Two qubits with Heisenberg exchange, and two modes with transverse and bond coupling

With Pauli matrices X, Y, Z and untruncated oscillators a and b, in units of a's quantum,
H = Z₁ + Z₂ − 0.25(X₁X₂ + Y₁Y₂ + Z₁Z₂) + a†a + 0.5b†b + 0.6(X₁ − X₂)(a + a†) + 0.2(X₁X₂ + Y₁Y₂ + Z₁Z₂)(b + b†).
Bound the ground energy E from below, by sums of squares and by constraints on the ground state's moments.

Bounds are rounded outwards (lower ones down, upper ones up). Gaps and percentages come from the printed numbers, unless stated otherwise.

H is real and commutes with Z₁Z₂(−1)^(a†a) and the relabelling (2 → 1, 1 → 2, a → −a). A Ritz state with up to 10 quanta gives E ≤ −2.5490671, which is S ≈ 0.299 below the uncoupled level at −2.250. Dropping the squares A†A with A = 0.6(X₁ − X₂) + a and 0.5A†A with A = 0.4(X₁X₂ + Y₁Y₂ + Z₁Z₂) + b leaves −0.96 + Z₁ + Z₂ + 0.63X₁X₂ − 0.09(Y₁Y₂ + Z₁Z₂), so E ≥ −3.1757, a gap of 2.1 S.

Any other squares A†A may be dropped too, if what remains acts on the qubits alone. Letting A combine a, a†, b, b† and qubit operators of the same symmetry gives −2.6758, closing 80% of that gap. Further terms in A, the best pair first, with the runners-up in brackets:
X₁X₂a and X₁X₂a†: −2.6443, 85% closed (in their place, the pair with Z₁Z₂a would reach about −2.6521 and that with Y₁Y₂a −2.6569).
(i(Y₁Z₂a − Z₁Y₂a)) and (i(Y₁Z₂a† − Z₁Y₂a†)): −2.5800, 95% closed (in their place, the pair with (X₁a − X₂a) would reach about −2.6181 and that with Y₁Y₂a −2.6426).
Z₁Z₂b and Z₁Z₂b†: −2.5655, 97% closed (in their place, the pair with (X₁a − X₂a) would reach about −2.5689 and that with Y₁Y₂b −2.5711).
(X₁a − X₂a) and (X₁a† − X₂a†): −2.5589, 98% closed (in their place, the pair with X₁X₂b would reach about −2.5629 and that with Y₁Y₂b −2.5629).

Pruned and rounded, such a certificate is H = R + Σ Qᵢⱼvᵢ†vⱼ, with Q positive semidefinite and given by its lower triangle:
v = (i(Y₁ − Y₂), X₁Z₂ − Z₁X₂, a, a†, X₁X₂a, X₁X₂a†),
Q = [0.076; 0.074, 0.076; −0.018, −0.02, 0.182; −0.07, −0.07, 0, 0.07; −0.02, −0.02, 0.18, 0, 0.182; −0.07, −0.07, 0, 0.068, 0, 0.07].
v = (Z₁ + Z₂, X₁X₂, Y₁Y₂, Z₁Z₂, b, b†, i(Y₁Z₂a − Z₁Y₂a), i(Y₁Z₂a† − Z₁Y₂a†)),
Q = [0.216; 0.002, 0.083; 0.014, 0.08, 0.104; 0.5, 0.086, 0.134, 1.275; −0.046, 0.194, 0.182, 0.078, 0.484; 0.046, 0.006, 0.018, 0.122, 0, 0.016; 0.141, 0.024, 0.083, 0.403, 0.004, 0.055, 0.223; 0.039, 0.024, 0.013, 0.101, 0.055, 0.004, 0, 0.025].
Expanding reproduces H's terms with oscillators, for example:
X₁a: 0.083 + 0.013 + 0.403 + 0.101 = 0.6
X₁X₂b: 0.194 + 0.006 = 0.2
Y₁Y₂b: 0.182 + 0.018 = 0.2
Z₁Z₂b: 0.078 + 0.122 = 0.2
a†a: 0.182 + 0.07 + 0.182 + 0.07 + 2·0.223 + 2·0.025 = 1
b†b: 0.484 + 0.016 = 0.5
iY₁a: 0.018 − 0.07 + 0.02 − 0.07 + 0.141 − 0.039 = 0
Z₁b: −0.046 + 0.046 = 0
X₁Z₂a: −0.02 − 0.07 − 0.02 − 0.07 + 0.141 + 0.039 = 0
iY₁Z₂a: −0.024 + 0.024 = 0
What remains is R = −2.404 + 0.228X₁X₂ + 0.226(Y₁Y₂ − Z₁Z₂), whose lowest eigenvalue gives E ≥ −2.632. This short version closes 87% of the first gap.

Allowing every A that is linear in the oscillators is the same as minimizing ⟨H⟩ over moments of degree 2 with all ⟨A†A⟩ ≥ 0, and gives −2.54968. An eigenstate also has ⟨[H, O]⟩ = 0, which that optimum violates. Of the most violated cases, these four gain most, with shares from unrounded bounds:
[H, X₁X₂b²] = −0.4b + 0.4(Y₁Y₂b + Z₁Z₂b) − X₁X₂b² + 2i(X₁Y₂b² + Y₁X₂b²) has the mean −0.043. Imposed alone, it closes 6.7% of what is left.
[H, X₁a] = −0.6 + 0.6X₁X₂ − X₁a + 2iY₁a − 0.5i(Y₁Z₂a − Z₁Y₂a) + 0.4i(Y₁Z₂ab + Y₁Z₂b†a − Z₁Y₂ab − Z₁Y₂b†a) has the mean 0.0027. Imposed alone, it closes under 1% of what is left.
[H, X₁X₂a²] = 1.2(X₁a − X₂a) − 2X₁X₂a² + 2i(X₁Y₂a² + Y₁X₂a²) has the mean 0.0063. Imposed alone, it closes under 1% of what is left.
[H, Z₁Z₂b] = −0.2 + 0.2(X₁X₂ + Y₁Y₂) − 0.5Z₁Z₂b − 1.2i(Y₁Z₂ab + Y₁Z₂a†b − Z₁Y₂ab − Z₁Y₂a†b) has the mean 0.0019. Imposed alone, it closes under 1% of what is left.
A ground state has ⟨O†[H, O]⟩ ≥ 0 as well, since O cannot lower its energy. The cases that limit the fourth moments are
O = a²: ⟨1.2(X₁a†²a − X₂a†²a) + 2a†²a²⟩ ≤ 0.
O = ab: ⟨0.6(X₁a†b†b − X₂a†b†b) + 0.2(X₁X₂a†b†a + Y₁Y₂a†b†a + Z₁Z₂a†b†a) + 1.5a†b†ab⟩ ≤ 0.
O = b²: ⟨0.4(X₁X₂b†²b + Y₁Y₂b†²b + Z₁Z₂b†²b) + b†²b²⟩ ≤ 0.

In the table O runs over the products whose commutator fits the degree, and ⟨Oᵢ†[H, Oⱼ]⟩ is a positive matrix.
constraints | moments | lower bound | gap/S | time
degree 2: squares | 44 | −2.54968 | 0.0020 | 10 ms
and [H, O] | 44 | −2.54941 | 0.0011 | 20 ms
and O†[H, O] | 44 | −2.54941 | 0.0011 | 50 ms
degree 4: squares alone | 189 | −2.54968 | 0.0020 | 0.1 s
and O†[H, O] for O = a², ab, b² | 189 | −2.549127 | 2.0e-4 | 0.1 s
and [H, O] | 189 | −2.549095 | 9.3e-5 | 0.2 s
and O†[H, O] | 189 | −2.5490688* | 5.7e-6 | 0.5 s
*Proved, but the solver was too inaccurate to tell whether these constraints give more.
Squares of degree 4 alone gain nothing, as their quartic terms cannot cancel. The solver's residuals are bounded with the ground state's ‖aᵏψ‖ ≤ 1.2ᵏ and ‖bᵏψ‖ ≤ 1.2ᵏ, which follow from taking those powers for O. Maximizing ⟨H⟩ under the last row's constraints gives E ≤ −2.5490654 with no trial state.

With ⟨H⟩ held below the Ritz bound, the sixth row encloses these moments of the equal mixture of ground states:
moment | first row's optimum (uncertified) | proved
⟨Z₁⟩ | −0.915 | [−0.9165, −0.9163]
⟨X₁X₂⟩ | −0.189 | [−0.1880, −0.1878]
⟨Y₁Y₂⟩ | 0.049 | [0.0491, 0.0493]
⟨Z₁Z₂⟩ | 0.860 | [0.8612, 0.8614]
⟨X₁a⟩ | −0.267 | [−0.2645, −0.2643]
⟨X₁X₂b⟩ | 0.029 | [0.0304, 0.0306]
⟨Y₁Y₂b⟩ | −0.018 | [−0.0176, −0.0174]
⟨Z₁Z₂b⟩ | −0.277 | [−0.2761, −0.2759]
⟨a²⟩ | 0.320 | [0.3171, 0.3174]